Low levels of a potential that changes its power, bounded by tangent power laws

In the continuum in three dimensions, H = −∇² + V(r) (ħ = 1, mass ½), with V(r) = 0.5r arctan(r). A level (n,ℓ) has n radial nodes and angular momentum ℓ. Bound (0,0), (0,1), (1,0), (0,2), (1,2), (0,4), (2,1), (1,3) and (3,0), with errors relative to each level's kinetic energy.

Bounds are rounded outwards (lower ones down, upper ones up). Errors and gaps come from the printed numbers.

Here V′ = 0.5(arctan(r) + r/(1 + r²)) is positive, and V″ = 1/(1 + r²)². If V is a convex function of h(r), each tangent c + a h lies below V and bounds every level from below, by min–max. Concavity gives upper bounds. Any contact radius t is valid. The tables round the best t, and give the tangent's a and c, the level in the potential a h, and the bound that results. Errors are measured from the middle of the node count's intervals, in the last table.

For h = −1/r, rV″ + 2V′ = arctan(r) + r(2 + r²)/(1 + r²)² is positive, so V is convex in h. Then a = 0.5t²(arctan(t) + t/(1 + t²)) and c = t arctan(t) + 0.5t²/(1 + t²). The Coulomb levels give E ≥ c − 0.25a²/N², with N = n + ℓ + 1. This is best where t³V′ = 0.5t³(arctan(t) + t/(1 + t²)) equals 2N².
level | N | t | a | c | level of a h | lower | error
(0,0) | 1 | 1.41 | 1.4173 | 1.6777 | −0.5022 | 1.175 | 61%
(0,1) | 2 | 2.2 | 3.68053 | 2.93155 | −0.84664 | 2.084 | 33%
(1,0) | 2 | 2.2 | 3.681 | 2.932 | −0.847 | 2.08 | 83%
(0,2) | 3 | 2.9 | 6.505 | 4.039 | −1.175 | 2.86 | 23%
(1,2) | 4 | 3.5 | 9.534 | 4.986 | −1.420 | 3.56 | 47%
(0,4) | 5 | 4 | 12.49 | 5.774 | −1.560 | 4.21 | 14%
(2,1) | 4 | 3.5 | 9.534 | 4.986 | −1.420 | 3.56 | 71%
(1,3) | 5 | 4 | 12.49 | 5.774 | −1.560 | 4.21 | 39%
(3,0) | 4 | 3.5 | 9.534 | 4.986 | −1.420 | 3.56 | 91%

For h = r², rV″ − V′ = −0.5 arctan(r) + 0.5r/(1 + r²) − r³/(1 + r²)² is negative, so V is concave in h. Then a = 0.25(arctan(t)/t + 1/(1 + t²)) and c = 0.25t(arctan(t) − t/(1 + t²)). The oscillator gives E ≤ c + M√a, with M = 4n + 2ℓ + 3. This is best where t³V′ = 0.5t³(arctan(t) + t/(1 + t²)) equals 0.5M².
level | M | t | a | c | level of a h | upper | error
(0,0) | 3 | 1.82 | 0.20473 | 0.2941 | 1.3574 | 1.652 | 15%
(0,1) | 5 | 2.5 | 0.15351 | 0.5284 | 1.9590 | 2.488 | 9.9%
(1,0) | 7 | 3.2 | 0.1213 | 0.787 | 2.438 | 3.23 | 18%
(0,2) | 7 | 3.2 | 0.1212976 | 0.7866 | 2.4379 | 3.225 | 7.4%
(1,2) | 11 | 4.3 | 0.09087 | 1.206 | 3.316 | 4.53 | 14%
(0,4) | 11 | 4.3 | 0.090868 | 1.2058 | 3.3159 | 4.522 | 4.8%
(2,1) | 13 | 4.8 | 0.081514 | 1.399 | 3.712 | 5.12 | 18%
(1,3) | 13 | 4.8 | 0.081514 | 1.399 | 3.712 | 5.12 | 12%
(3,0) | 15 | 5.2 | 0.07530 | 1.5540 | 4.1161 | 5.68 | 20%

For h = r, V″ = 1/(1 + r²)² is positive, so V is convex in h. Then a = 0.5(arctan(t) + t/(1 + t²)) and c = −0.5t²/(1 + t²). By scaling, E ≥ c + ε a^(2/3), where ε is a node-count bound for −∇² + r.
level | ε | t | a | c | level of a h | lower | error
(0,0) | 2.3381 | 1.72 | 0.73934 | −0.3737 | 1.9117 | 1.538 | 3.5%
(0,1) | 3.3612 | 2.4 | 0.765517 | −0.42604 | 2.81275 | 2.3867 | 0.97%
(1,0) | 4.0879 | 3 | 0.77452 | −0.4500 | 3.4476 | 2.997 | 2.3%
(0,2) | 4.2481 | 3.1 | 0.7754657 | −0.452875 | 3.585666 | 3.1327 | 0.38%
(1,2) | 5.6297 | 4.1 | 0.780886 | −0.47193 | 4.77394 | 4.3020 | 0.48%
(0,4) | 5.7944 | 4.2 | 0.781188 | −0.47318 | 4.91487 | 4.4416 | 0.10%
(2,1) | 6.2076 | 4.5 | 0.78195 | −0.4765 | 5.2688 | 4.792 | 0.79%
(1,3) | 6.3321 | 4.6 | 0.782158 | −0.47744 | 5.37540 | 4.8979 | 0.27%
(3,0) | 6.7867 | 4.9 | 0.78270 | −0.48001 | 5.76398 | 5.283 | 1.1%

A validated node count gives the true levels. They are shown with the gap between the best bounds above, the uncertified kinetic energy and mean radius, and the local power 1 + rV″/V′ there:
level | E between | envelope gap | ⟨T⟩ | ⟨r⟩ | power
(0,0) | 1.5600 and 1.5601 | 18% | 0.633 | 1.73 | 1.15
(0,1) | 2.39573 and 2.39574 | 11% | 0.935 | 2.45 | 1.07
(1,0) | 3.0227 and 3.0228 | 20% | 1.14 | 2.98 | 1.04
(0,2) | 3.13726 and 3.13727 | 7.8% | 1.19 | 3.09 | 1.04
(1,2) | 4.30970 and 4.30971 | 14% | 1.59 | 4.08 | 1.02
(0,4) | 4.44328 and 4.44329 | 4.9% | 1.64 | 4.20 | 1.02
(2,1) | 4.8058 and 4.8059 | 19% | 1.75 | 4.50 | 1.01
(1,3) | 4.90280 and 4.90281 | 12% | 1.79 | 4.59 | 1.01
(3,0) | 5.3037 and 5.3038 | 21% | 1.92 | 4.92 | 1.01

Of the eight steps between these levels in order of energy, the envelopes prove (0,0) < (0,1), (0,1) < (1,0), (0,2) < (1,2), (0,4) < (2,1) and (1,3) < (3,0). Convexity in −1/r itself (Baumgartner–Grosse–Martin) puts (1,0) above (0,1), (2,1) above (1,2), (1,3) above (0,4) and (3,0) above (2,1), in fact by 0.63, 0.50, 0.46 and 0.50. Concavity in r² puts (1,0) below (0,2), (1,2) below (0,4) and (2,1) below (1,3), in fact by 0.11, 0.13 and 0.097.